Spectral gap of a quantum graph with nine vertices and 15 wires

The wires are AB, AC, BD, CE, FG, GH of length 1; AI, BC, BE, CD, CF, CH, DE, EG, FH of length 2. The Hamiltonian is −d²/dx², with ψ continuous and outgoing slopes that add up to zero at each vertex, so λ₁ = 0. Bound the gap λ₂. How far does it rise when two vertices are merged?

Bounds are rounded outwards (lower ones down, upper ones up). Percentages and ratios come from the printed bounds.

Cutting AI disconnects the graph, so rearrangement compares it only with an interval of the same length 24 (Nicaise): λ₂ ≥ π²/576 ≥ 0.0171.

From above, take ψ linear on each wire, with A = 6, B = 5, C = 1, D = 4, E = 1, F = −8, G = −8, H = −8, I = 12.

wire | ℓ | ∫ψ′² | ∫ψ | ∫ψ²
AB | 1 | 1 | 11/2 | 91/3
AC | 1 | 25 | 7/2 | 43/3
AI | 2 | 18 | 18 | 168
BC | 2 | 8 | 6 | 62/3
BD | 1 | 1 | 9/2 | 61/3
BE | 2 | 8 | 6 | 62/3
CD | 2 | 9/2 | 5 | 14
CE | 1 | 0 | 1 | 1
CF | 2 | 81/2 | −7 | 38
CH | 2 | 81/2 | −7 | 38
DE | 2 | 9/2 | 5 | 14
EG | 2 | 81/2 | −7 | 38
FG | 1 | 0 | −8 | 64
FH | 2 | 0 | −16 | 128
GH | 1 | 0 | −8 | 64
all | 24 | 383/2 | 3/2 | 2020/3

With its mean removed, λ₂ ≤ (383/2)/(2020/3 − (3/2)²/24) = 18384/64631 ≤ 0.2845.

On all such functions, ∫ψ′² − 0.27∫ψ² has the diagonal (2.14, 2.46, 3.1, 1.55, 1.87, 1.55, 2.14, 1.55, 0.32) and the off-diagonals −1.045 for ℓ = 1 and −0.59 for ℓ = 2. Of its pivots 2.14, 1.95, 1.97, 0.283, −9.87, 1.60, 1.68, 0.584, 0.056, one is negative, so these functions' gap exceeds 0.27. The rest of a general ψ vanishes at the vertices, adds its energy without a cross term, and costs at least π²/4. By Cauchy–Schwarz, 1/λ₂ ≤ 1/0.27 + 4/π², so λ₂ ≥ 0.2433. Dividing the wires into equal elements, the same two arguments give:

length | nodes | lower | upper | width/upper | time
1 | 18 | 0.2636 | 0.2709 | 2.7% | 1 ms
1/2 | 42 | 0.2646 | 0.2665 | 0.71% | 3 ms
1/4 | 90 | 0.26486 | 0.26531 | 0.17% | 5 ms
1/8 | 186 | 0.26492 | 0.26504 | 0.045% | 20 ms

On a wire of length ℓ, a solution of energy k² is fixed by its end values, which allows an exact count. The number of levels below k² is Σ⌊kℓ/π⌋ plus the number of negative Gaussian pivots of the vertex matrix with diagonal Σ cot kℓ and off-diagonals −1/sin kℓ.

Here every kℓ is below π, so only the pivots count.

k | pivots, A to I | count
0.51472 | 4.14, 3.74, 3.69, 0.383, −31.1, 3.06, 3.19, 0.923, 7.8×10⁻⁵ | 1
0.51473 | 4.14, 3.74, 3.69, 0.382, −31.1, 3.06, 3.19, 0.923, −3.0×10⁻⁵ | 2

The count alone gives 0.264936 ≤ λ₂ ≤ 0.264947, and its lower bound is 15 times the first one.

Merging is one constraint, so the new gap lies between λ₂ and λ₃. The same count gives λ₃ ≤ 0.4470, and is repeated for eight of the 36 pairs, starting where the trial ψ differs most.

merged | trial ψ at its vertices | new λ₂ ≥ | new λ₂ ≤ | change of midpoint
F with I | −8, 12 | 0.36942 | 0.36943 | +39%
A with H | 6, −8 | 0.44591 | 0.44592 | +68%
D with G | 4, −8 | 0.35743 | 0.35744 | +35%
C with G | 1, −8 | 0.36819 | 0.36820 | +39%
D with I | 4, 12 | 0.27881 | 0.27882 | +5.2%
B with C | 5, 1 | 0.29561 | 0.29562 | +12%
A with B | 6, 5 | 0.26763 | 0.26764 | +1.0%
G with H | −8, −8 | 0.26520 | 0.26521 | +0.1%

Among these, the largest rise is 68%, for A with H.